Temple and Lehmann bounds for the Cornell potential for bottomonium in the s wave

In the continuum in three dimensions, H = −0.2∇² + V(r), in GeV and GeV⁻¹, for two quarks of mass 5, with V(r) = −0.25/r + 0.2r. Bound the lowest level E with ℓ = 0, using N-term polynomials in r times r e^(−1.25r) or in r² times r e^(−0.4r²) as reduced radial functions. Errors are relative to the kinetic energy.

Bounds are rounded outwards (lower ones down, upper ones up), and Temple's parameter ρ is rounded down. Errors and the gap come from the printed numbers.

Temple's bound, E ≥ ⟨H⟩ − σ²/(ρ − ⟨H⟩) with σ² = ⟨H²⟩ − ⟨H⟩², follows from (H − E)(H − ρ) ≥ 0. It needs a ρ above ⟨H⟩ and no higher than the rest of this sector's spectrum. Interval arithmetic shows V ≥ 0.7865 − 0.0081648/sinh²(0.45r) − 1.1361222 sech²(0.45r). That Pöschl–Teller potential, a constant plus 0.2[α²s(s − 1)/sinh²(αr) − α²b(b + 1) sech²(αr)] with α = 0.45, s = 0.72 and b = 4.82, adds 0.2[−α²(b − s − 2n)²] to that constant for n nodes. It therefore has its second level at 0.7865 + 0.2[−(0.45·2.1)²] ≈ 0.6079, so take ρ = 0.6. For reference, node counting gives 0.22497122 < E < 0.22497123, with a kinetic energy near 0.263. The tables give the N-term Ritz upper bound, that state's variance and Temple bound, and Lehmann's lower bound. Brackets give errors from the middle of the node count's interval.

For u = r e^(−1.25r), Hu/u = 0.25/r − 0.3125 + 0.2r. ⟨1/r⟩ = 5/4 = 1.25 and ⟨r⟩ = 6/5 = 1.2, so ⟨H⟩ ≈ 0.240000. The square is 0.0625/r² − 0.15625/r + 0.19765625 − 0.125r + 0.04r², so ⟨H²⟩ ≈ 0.19531 − 0.19531 + 0.19766 − 0.15000 + 0.07680 ≈ 0.12446 and σ² ≈ 0.06686. Temple subtracts 0.06686/0.3600 ≈ 0.1857.
With u normalized and ru added, the matrices of 1, H and H² are S ≈ [[1, 1.2], [1.2, 1.92]], H ≈ [[0.24, 0.259], [0.259, 0.668]] and G ≈ [[0.124456, −0.0435875], [−0.0435875, 0.46014]]. From the unrounded entries, Ritz's equation is λ² − 1.05667λ + 0.194248 ≈ 0. Lehmann's bound, the best Temple bound in the span, is the root below ρ of det(G − ρH − λ(H − ρS)), here λ² − 5.10357λ + 1.06465 ≈ 0.
N | Ritz | its σ² | its Temple bound | Lehmann
1 | 0.240 (5.7%) | 0.0669 | 0.054 (65%) | 0.054 (65%)
2 | 0.237 (4.6%) | 0.0357 | 0.138 (33%) | 0.2179 (2.7%)
3 | 0.22586 (0.34%) | 0.000940 | 0.2233 (0.64%) | 0.22403 (0.36%)
4 | 0.22516 (0.072%) | 0.00228 | 0.2190 (2.3%) | 0.22406 (0.35%)
6 | 0.224983 (0.0045%) | 0.0000312 | 0.224899 (0.027%) | 0.224937 (0.013%)
8 | 0.2249723 (0.00041%) | 0.0000191 | 0.224921 (0.019%) | 0.2249628 (0.0032%)
At N = 8 (50 ms), the Ritz state's innermost 1% of probability carries 83% of σ², and its outermost 1% carries 4%. The node count's ρ = 0.662 would take Lehmann's bound to 0.2249685 (0.0010%).

For u = r e^(−0.4r²), Hu/u = −0.25/r + 0.48 + 0.2r − 0.128r². ⟨1/r⟩ = 0.8√5/√π ≈ 1.009253, ⟨r⟩ = √5/√π ≈ 1.261566 and ⟨r²⟩ = 15/8 = 1.875, so ⟨H⟩ ≈ 0.240000. The square is 0.0625/r² − 0.24/r + 0.1304 + 0.256r − 0.08288r² − 0.0512r³ + 0.016384r⁴, so ⟨H²⟩ ≈ 0.10000 − 0.24222 + 0.13040 + 0.32296 − 0.15540 − 0.16148 + 0.09600 ≈ 0.09026 and σ² ≈ 0.03266. Temple subtracts 0.03266/0.3600 ≈ 0.09072.
Adding r²u gives S ≈ [[1, 1.875], [1.875, 5.85938]], H ≈ [[0.24, 0.465392], [0.465392, 2.60821]] and G ≈ [[0.0902598, 0.1503], [0.1503, 1.62377]]. From the unrounded entries, Ritz's equation is λ² − 0.968209λ + 0.174669 ≈ 0. Lehmann's is λ² − 1.31452λ + 0.182509 ≈ 0.
N | Ritz | its σ² | its Temple bound | Lehmann
1 | 0.241 (6.1%) | 0.0327 | 0.149 (29%) | 0.149 (29%)
2 | 0.240 (5.7%) | 0.0335 | 0.146 (30%) | 0.157 (26%)
3 | 0.2310 (2.3%) | 0.0279 | 0.155 (27%) | 0.180 (17%)
4 | 0.2297 (1.8%) | 0.0271 | 0.156 (26%) | 0.181 (17%)
6 | 0.2276 (1.0%) | 0.0242 | 0.162 (24%) | 0.187 (14%)
8 | 0.2267 (0.66%) | 0.0221 | 0.167 (22%) | 0.189 (14%)
At N = 8 (50 ms), the Ritz state's innermost 1% of probability carries 82% of σ², and its outermost 1% carries 1%.

With ρ = 0.6, the tables give at best 0.2249628 ≤ E ≤ 0.2249723, a gap of 0.0036%.

Where the rounded working above lands on a short decimal, the bound is taken one unit further out, to allow for the digits not shown.